Replacing the long-range repulsion in squaric acid by a short-range lower bound

The molecule is C₄H₂O₄, with the SMILES O=C1C(O)=C(O)C1=O. Its eight heavy atoms, numbered in that order, have one π orbital each, and the eight bonds are 1–2–3–4, 5–6, 7–8, 2–7, 3–5 and 5–7. The Hamiltonian is H = −t Σ hᵢⱼ + Σ εᵢnᵢ + U Σ nᵢ↑nᵢ↓ + Σ Vᵢⱼ(nᵢ − zᵢ)(nⱼ − zⱼ), where hᵢⱼ = Σσ (c†ᵢσ cⱼσ + h.c.) hops along a bond. Here t = 2.4 eV and U = 8 eV. The site energy εᵢ is −4 eV on oxygens 1 and 8, −10 eV on oxygens 4 and 6, and 0 elsewhere. The core charge zᵢ is 2 on atoms 4 and 6, and 1 elsewhere. The geometry is idealized as flat, with bonds of 1.4 Å, regular rings and radial bonds from the rings. The last sum has each pair of atoms once. At r Å apart, Vᵢⱼ is the screened form U/(2√(1 + 0.6117r²)) rounded to 0.01 eV, which at the shortest distances gives 2.70 eV at 1.40 Å, 2.17 eV at 1.98 Å and 1.77 eV at 2.59 Å.

E₀ is the lowest energy of this finite Pariser–Parr–Pople model with 10 π electrons. How much of the repulsion can a short-range model keep, while staying below it as an operator?

Bounds are rounded outwards (lower ones down, upper ones up), and the uniform repulsion W is rounded down. Errors come from the printed numbers.

Up to one-body terms the repulsion is ½Σᵢⱼ Vᵢⱼnᵢnⱼ, with Vᵢᵢ = U. Its rows for inequivalent atoms are:
atom 1: 8.00, 2.70, 1.77, 1.42, 1.42, 1.03, 1.77, 1.42
atom 2: 2.70, 8.00, 2.70, 1.77, 2.17, 1.42, 2.70, 1.77
atom 3: 1.77, 2.70, 8.00, 2.70, 2.70, 1.77, 2.17, 1.42
atom 4: 1.42, 1.77, 2.70, 8.00, 1.77, 1.42, 1.42, 1.03

Put xᵢ = nᵢ − ρᵢ, with ρ = (1.39, 0.8, 0.92, 1.89, 0.92, 1.89, 0.8, 1.39) rounded from the symmetry-averaged density of H's numerical ground state, so that Σxᵢ = 0; all eigenvalues below are on such neutral vectors. If V − W is positive semidefinite on them, dropping ½x·(V − W)x can only lower the energy. This is Onsager's argument, and it leaves the repulsion W and a one-body potential. The simpler model's ground state, tried in the full H, also gives an upper bound. A uniform on-site W can be as large as V's least eigenvalue, 4.563 eV, whose charge pattern is (0.17, −0.47, 0.47, −0.17, −0.47, 0.17, 0.47, −0.17). With W = 4.56 eV, the dropped term's mean in H's numerical ground state is spread over V's eigenvectors as follows.

eigenvalue v | ⟨x²⟩ along it | ½(v − 4.56)⟨x²⟩
4.563 | 0.5784 | 0.001
4.999 (2 modes together) | 0.8810 | 0.193
6.060 | 0.3554 | 0.267
6.397 | 0.1394 | 0.128
7.801 (2 modes together) | 0.3095 | 0.502

A small semidefinite program then chooses, for each of three ranges, a W that is positive semidefinite on neutral vectors and makes that mean nearly least, and V − W ⪰ 0 is checked exactly after rounding. The table has one entry of each symmetry class where some W isn't 0.

atom or pair | V | W on-site | W up to one bond | W up to two bonds
1 | 8.00 | 5.69 | 6.06 | 6.26
2 | 8.00 | 4.12 | 5.38 | 5.97
3 | 8.00 | 4.58 | 5.33 | 6.57
4 | 8.00 | 4.81 | 6.08 | 6.08
1–2 | 2.70 | 0 | 0.60 | 0.85
2–3 | 2.70 | 0 | 0.32 | 1.02
2–7 | 2.70 | 0 | 0.35 | 0.78
3–4 | 2.70 | 0 | 0.69 | 1.28
3–5 | 2.70 | 0 | 0.29 | 1.28
1–3 | 1.77 | 0 | 0 | 0.31
1–7 | 1.77 | 0 | 0 | 0.09
2–4 | 1.77 | 0 | 0 | 0.14
2–5 | 2.17 | 0 | 0 | 0.51
3–6 | 1.77 | 0 | 0 | 0.40

Each interacting model's energy is certified by Cholesky factorization in every spin sector, in about 0.7 s. The best determinant found gives −44.700 eV, which is 1.042 eV above the last row's upper bound. Errors are measured from that bound, as shares of this correlation energy.

W | largest eigenvalue of V − W | dropped term's mean in H's state | Σ⟨nᵢ↑nᵢ↓⟩ in the simpler model | E₀ ≥ | E₀ ≤ | lower bound's error
none (Hartree) | 7.80 | 6.252 | 3.34 | −53.411 | −43.723 | 736%
uniform on-site | 3.24 | 1.091 | 3.17 | −46.905 | −45.661 | 112%
on-site | 2.95 | 0.883 | 3.16 | −46.686 | −45.674 | 91%
up to one bond | 1.36 | 0.362 | 3.14 | −46.117 | −45.730 | 36%
up to two bonds | 0.94 | 0.122 | 3.12 | −45.869 | −45.738 | 12%
all of V | 0.00 | 0.000 | 3.12 | −45.743 | −45.742 | –

Cutting V off in the fluctuations x, while keeping the one-body potential, isn't safe. Taking U alone or U and the bonds' Vᵢⱼ as W leaves least eigenvalues of −3.44 and −3.13 eV in V − W, and gives energies of about −43.172 and −45.554 eV, both above E₀.